9 + 10 unequal charges on the sphere S² with the Coulomb repulsion 1/r

19 classical particles lie on the unit sphere in ℝ³: 9 of kind A with charge q = 1 and 10 of kind B with charge q = 6. A pair at chord distance r has the energy qq′ times 1/r. Enclose the lowest total energy E₀.

Bounds are rounded outwards (lower ones down, upper ones up). Unless stated otherwise, gaps come from the printed bounds.

With t = x·y = 1 − r²/2, two unit charges have f(t) = 1/(2 − 2t)^(1/2). The zonal polynomials of S² are P₁ = t, P₂ = (3t² − 1)/2, P₃ = (5t³ − 3t)/2, P₄ = (35t⁴ − 30t² + 3)/8, … By the addition theorem, Σ_ij z_i z_j P_k(t_ij) ≥ 0 for any weights z.

First take z = q. Then any h = Σ c_k P_k ≤ f with c₁, c₂, … ≥ 0 gives E₀ ≥ [4761c₀ − 369h(1)]/2, as Σq = 69 and Σq² = 369. That is the Delsarte–Yudin problem for M = 529/41 ≈ 12.902 equal particles. If their low multipoles vanished, a particle's partners would have Σ t^j = M⟨t^j⟩ − 1, with the uniform average ⟨t^j⟩, that is −1, 3.3008, −1, 1.5805, −1, 0.8432, … The best h of degree m touches f at the nodes t of their Gauss or Radau rule, with weights w, and proves 184.5 Σ w f. The table uses the unrounded t and w.
m | t (w) | f(t) | lower bound
1 | −0.084 (11.9) | 0.6792 | 1491
2 | −1 (2.9), 0.211 (9) | 0.5000, 0.7961 | 1589.7
3 | −0.633 (5.63), 0.408 (6.27) | 0.5533, 0.9193 | 1638.7
4 | −1 (1.14), −0.422 (5.54), 0.474 (5.22) | 0.5000, 0.5930, 0.9751 | 1650.9
5 | −0.904 (1.83), −0.350 (5.06), 0.486 (5.01) | 0.5124, 0.6085, 0.9859 | 1652.3

A single h touches f at the same t for all pairs, whatever their charges. Instead give pairs of the kinds a and b their own h_ab = c_ab + Σ G_k[a, b] P_k ≤ f. If the matrices G_k are positive semidefinite, each multipole term T_k = ½ Σ_ij q_i q_j G_k[a_i, a_j] P_k(t_ij) is nonnegative, and E is a constant plus Σ_pairs qq′(f − h_ab) + Σ T_k. A certificate of degree 4, checked in interval arithmetic, is
h_AA = 0.84662 + 0.6604 P₁ + 0.4577 P₂ + 0.3226 P₃ + 0.1786 P₄
h_AB = 0.84849 + 0.5856 P₁ + 0.355 P₂ + 0.1877 P₃ + 0.0698 P₄
h_BB = 0.82977 + 0.5194 P₁ + 0.2754 P₂ + 0.1135 P₃ + 0.0277 P₄
The G_k pass an exact positivity test, with determinants 8.4×10⁻⁵, 2.6×10⁻⁵, 0.0014, 7.5×10⁻⁵. The constant is qq′c_ab for each pair, less ½q² Σ_k G_k[a, a] for each particle:
E₀ ≥ 36 × 0.84662 + 540 × 0.84849 + 1620 × 0.82977 − 4.5 × 1.6193 − 180 × 0.936 = 1657.12347.

Semidefinite programs give the best certificates. The middle columns are the dual optimum's nearest shell with at least 0.05 partners, as t (partners), and are uncertified.
degree | A around A | A around B | B around B | lower bound | seconds
1 | 0.049 (8) | −0.026 (9) | −0.106 (9) | 1492 | 0.08
2 | 0.398 (7.13) | 0.295 (6.57) | 0.176 (6.88) | 1591.5 | 0.1
4 | 0.756 (6.2) | 0.601 (2.95) | 0.408 (4.43) | 1657.19 | 0.2
5 | 0.833 (3.43) | 0.646 (2.83) | 0.41 (4.29) | 1662.15 | 0.2
7 | 0.863 (1.66) | 0.67 (3.03) | 0.403 (4.21) | 1663.64 | 0.3
12 | 0.873 (0.13) | 0.695 (3.24) | 0.413 (3.64) | 1665.047 | 0.7
20 | 0.873 (0.11) | 0.695 (3.25) | 0.414 (3.61) | 1665.060 | 1.2

The best of 800 numerical descents (point group C1) has its nearest pairs in these ranges (up to four in a row).
pairs | t (partners) | energy of all such pairs
A around A | 0.88 to 0.8 (0.89), 0.59 (0.22), 0.5 (0.22), 0.4 to 0.37 (0.44) | 29.5198
A around B | 0.74 to 0.59 (3), 0.29 to 0.2 (0.6), 0.13 to 0.06 (0.3), −0.07 to −0.43 (3.4) | 452.7710
B around B | 0.47 to 0.36 (3.4), 0.14 (0.2), 0.06 to 0.002 (1), −0.09 to −0.1 (0.4) | 1183.5723
So 1665.060 ≤ E₀ ≤ 1665.864. Relative to the correlation energy (the 530.1 saved over random positions), the gap is 2.6% with a single h of degree 5, and with matrices 33% at degree 1, 14% at 2, 1.6% at 4, 0.70% at 5, 0.42% at 7, 0.15% at 12 and 0.15% at 20.

From unrounded values, the last gap comes from f − h on AB pairs (24%), f − h on BB pairs (13%), T₈ (9%), T₅ (8%) and other terms, each no larger (46% in all). In the degree-20 certificate, the top eigenvectors of G₁, G₂, …, times the charges, weight a B 5.02, 4.13, 3.11, 2.05, 0.99, 0.02, −0.81, −1.41 times as much as an A, against the charge ratio 6.